Counting the vibrational levels of ²⁰²Hg–⁴⁰Ar

Let ρ = r/(4 Å) > 0 be the scaled separation in ²⁰²Hg–⁴⁰Ar, and u = 1/ρ. Without rotation, in cm⁻¹,

H = −B d²/dρ² + V, B = 0.03158, V = −22u⁶ − 783u⁸ + 916u¹⁰ − 237u¹² + 21u¹⁴.

B belongs to the reduced mass 33.36 daltons. V was fitted to counterpoise-corrected CCSD(T) energies in a diffuse triple-zeta basis from 3.6 to 8.8 Å (rms error 1% of the depth), so its coefficients are not the true long-range constants. The rounded numbers define H, whose continuum starts at 0.

Bound the number N of negative eigenvalues, and the scattering length of this model. All claims are about this model, not about experiment.

Bounds on the scattering length, and figures marked "at least" or "at most", are rounded outwards (lower ones down, upper ones up).

The substitution ψ(ρ) = ρφ(u) turns ⟨H⟩/B into ∫(φ′² + qφ²)du, where bound states have φ(0) = 0, and

q = V/(Bu⁴) ≈ −696.6u² − 24790u⁴ + 29010u⁶ − 7505u⁸ + 665u¹⁰.

The long tail is now a finite well, since q ≥ 0 beyond u ≈ 1.10264. Bargmann's bound is the integral of u|q| over that well, about 257.45 + 7426.84 − 7922.6 + 1993.79 − 178.99 = 1576.49, so N ≤ 1576.

The curve Au¹⁰ − Cu⁶ is solvable at zero energy, by u·exp(−√(A/B)u⁴/4) times Laguerre polynomials, and gains a level each time C/√(AB) passes 5, 13, 21, …. It lies under V for A = 100 and C = 247.6, as 225.6 − 783u² + 816u⁴ − 237u⁶ + 21u⁸ ≥ 0. Then C/√(AB) = 139.33, so N ≤ 17.

By Sturm's oscillation theorem, N is the number of nodes of the solution of φ″ = qφ that decays into the repulsive wall; it need not vanish at u = 0. Enclose q between staircases and integrate from a point beyond which q ≥ 0. The higher staircase, started with φ = 0, raises H and can only lose nodes. The lower one, started with φ′ = 0, can only gain them. On 6 steps of 0.19, with the phase 0.19√(−q) of each step in units of π:

u | q at most | phase | nodes so far | q at least | phase | nodes so far
1.14 to 0.95 | 1950 | – | 0 | −4090 | 3.87 | 4
0.95 to 0.76 | −3870 | 3.76 | 4 | −4460 | 4.04 | 8
0.76 to 0.57 | −1930 | 2.66 | 6 | −3880 | 3.77 | 12
0.57 to 0.38 | −530 | 1.39 | 8 | −1940 | 2.66 | 14
0.38 to 0.19 | −50 | 0.43 | 8 | −540 | 1.41 | 16
0.19 to 0 | 0 | – | 8 | −60 | 0.47 | 16

These staircases give 8 ≤ N ≤ 16. Once the two counts agree, no level crosses zero between the staircases, and the scattering length −4φ′(0)/φ(0) Å lies between theirs. Starting from u = 1.3:

steps | N | scattering length (Å) | time
16 | 11 to 14 | no bound | 50 ms
64 | 12 to 13 | no bound | 200 ms
256 | 12 to 13 | no bound | 10 ms
1024 | 12 to 13 | no bound | 60 ms
4096 | 13 | [153, 389] | 200 ms
16384 | 13 | [197, 245] | 1.0 s
65536 | 13 | [212, 224] | 3.8 s

So ²⁰²Hg–⁴⁰Ar has exactly 13 vibrational levels in this model. Bargmann's integral is 121 times that, and the solvable curve has 4 too many. The semiclassical count, the integer part of ∫√(−q)du/π + 3/8 = 13.003, is right. Gribakin and Flambaum's estimate of the length is 9.82269(1 − tan 12.5028962π) = 1089 Å, which is too high by at least 860 Å. Some other isotopes, with 65536 steps:

pair | B | semiclassical | N | scattering length (Å)
²⁰⁰Hg–³⁶Ar | 0.03457 | 12.44 | 12 | [13.789, 13.812]
²⁰²Hg–³⁶Ar | 0.03451 | 12.45 | 12 | [13.484, 13.508]
¹⁹⁹Hg–³⁸Ar | 0.03305 | 12.72 | 12 | [4.338, 4.382]
²⁰²Hg–³⁸Ar | 0.03297 | 12.73 | 12 | [3.518, 3.566]

Gaps and ratios use the printed bounds unless stated. Intermediate decimals and uncertified values are each rounded from full precision.